⁶⁷As in the p3/2–f5/2–p1/2 shell model with a Gaussian force, spin 1/2

⁶⁷As is modelled as five protons and six neutrons outside an inert ⁵⁶Ni core, in the finite basis of the orbits 1p3/2, 0f5/2 and 1p1/2 at ε = 0, 0.8 and 1.1 MeV. They interact only through the force v exp(−r₁₂²/b²), for oscillator orbitals of length b, with v = −36, −24, 0 and 0 MeV in triplet-even, singlet-even, triplet-odd and singlet-odd states. Bound E, the lowest of the 5,639 levels with spin I = 1/2.

Bounds are rounded outwards (lower ones down, upper ones up). Gaps come from the printed numbers, and each set of other percentages is rounded to sum to 100%, counting any unlisted rest.

Diagonal elements of the interaction V, in MeV:
p3/2–p3/2, J = 0…3: −1.47, −1.39, −0.47, −2.10
p3/2–f5/2, J = 1…4: −2.56, −1.34, −0.94, −1.25 (T = 0) and 0, −0.16, −0.10, −0.66 (T = 1)
p3/2–p1/2, J = 1, 2: −2.36, −2.10 (T = 0) and 0, −0.94 (T = 1)
f5/2–f5/2, J = 0…5: −1.19, −1.39, −0.48, −0.97, −0.20, −2.03
f5/2–p1/2, J = 2, 3: −0.85, −1.76 (T = 0) and −0.57, −0.08 (T = 1)
p1/2–p1/2, J = 0, 1: −0.74, −1.68
Between J = 0 pairs in p3/2, f5/2, p1/2, V ≈ [−1.47, −0.46, −1.04; −0.46, −1.19, −0.32; −1.04, −0.32, −0.74].

Average over all determinants of protons (p3/2)⁴ (f5/2)¹, neutrons (p3/2)⁴ (f5/2)². Pair counts times means of the unrounded V, isospin 0 then 1, are 10·(−1.8890) + 18·(−0.6356) for p3/2–p3/2, 6·(−1.3429) + 18·(−0.3098) for p3/2–f5/2 and (7/6)·(−1.5857) + (11/6)·(−0.3604) for f5/2–f5/2. With Σε = 2.4, this centroid, taken without regard to spin, is −44.08.

H is the sum over 55 pairs of V + (ε₁ + ε₂)/10, whose lowest eigenvalues, with their (J, T), are at least −3.436 (1, 0), −3.177 (1, 0), −2.437 (2, 0) and −2.375 (0, 1). So E ≥ 55·(−3.436) ≥ −188.98. By Sasaki's bound one pair state holds at most (11 − 1)/2 = 5 pairs, so filling the multiplets gives E ≥ 15·(−3.436) + 15·(−3.177) + 25·(−2.437) ≥ −160.12.

Minimizing ⟨H⟩ over two-body density matrices that obey necessary conditions gives a lower bound. Coupled to good angular momentum, the matrix has 63 entries, with ⟨I²⟩ = 3/4 and ⟨T²⟩ ≥ 3/4. D, Q and G require ⟨O†O⟩ ≥ 0 for O = aa, a†a† and a†a, and T1 and T2 require ⟨O†O + OO†⟩ ≥ 0 for a†a†a† and a†a†a, in blocks labelled by the rank and isospin of O. Where a row's optimum clearly violates a block not yet imposed, one is named.
conditions | blocks, largest size | E ≥ | gap | violated eigenvalue | time
D | 10, 5 | −123.94 | 641% | G(1, 0): −6.0 | 40 ms
DQ | 20, 5 | −119.93 | 604% | G(1, 0): −4.5 | 80 ms
DG | 22, 8 | −57.66 | 26% | Q(1, 0): −0.044 | 0.1 s
DQG | 32, 8 | −57.65 | 26% | T2(3/2, 1/2): −0.16 | 90 ms
+T1 | 45, 22 | −56.94 | 19% | T2(3/2, 1/2): −0.054 | 0.2 s
+T2 | 60, 66 | −56.18 | 12% | – | 1 s
From above, diagonalization (80,115 states, 9 s) gives −54.86. So −56.18 ≤ E ≤ −54.86 MeV, with the lower bound from the +T2 row, whose own certificate isn't printed. Gaps to that upper bound are shares of 10.78 MeV, the trial state's gain below the centroid.

In the trial state, the DQG certificate's squares make up its gap of 2.79 MeV (G 95%, D 5%, Q under 1%). Of its 12 G blocks, these matter most. Listed, from unrounded values, are the lowest eigenvalue at the DQ optimum, the MeV lost if the block is dropped, its squares' value in the trial state, and the main transitions in its leading square.
block | eigenvalue | loss | value | transitions
(1, 1) | −2.05 | 5.6 | 1.56 | 30% f5/2→f5/2, 26% p3/2→p3/2, 18% p1/2→p3/2
(1, 0) | −4.50 | 4.5 | 0.33 | 34% p1/2→p3/2, 26% p3/2→p3/2, 23% f5/2→f5/2
(2, 1) | −1.15 | 2.1 | 0.15 | 29% f5/2→p1/2, 29% p1/2→p3/2, 18% f5/2→p3/2
(2, 0) | −4.45 | 1.2 | 0.30 | 41% f5/2→p1/2, 30% f5/2→p3/2, 14% f5/2→f5/2
(3, 0) | −4.40 | 0.67 | 0.10 | 59% f5/2→f5/2, 33% f5/2→p1/2
(4, 0) | −1.93 | 0.072 | 0.16 | 87% f5/2→p3/2, 13% p3/2→f5/2
(0, 1) | −2.11 | 0.038 | 0.01 | 52% f5/2→f5/2, 48% p3/2→p3/2

The orbits' occupations (uncertified), and the number of pairs in the fullest J = 0 isotriplet:
optimum | p3/2 | f5/2 | p1/2 | pairs
DQ | 4.00 | 5.00 | 2.00 | 36.60
DQG | 6.06 | 2.05 | 2.89 | 2.96
+T1 | 6.55 | 1.59 | 2.87 | 3.12
+T2 | 6.90 | 1.01 | 3.08 | 2.86
diagonalization | 7.88 | 0.17 | 2.95 | 2.94

With ⟨H⟩ ≤ −54.86 added, the last rung proves that the lowest state has, on average, 5.40 to 7.98 nucleons in p3/2, 0.04 to 2.99 in f5/2 and 1.78 to 3.88 in p1/2.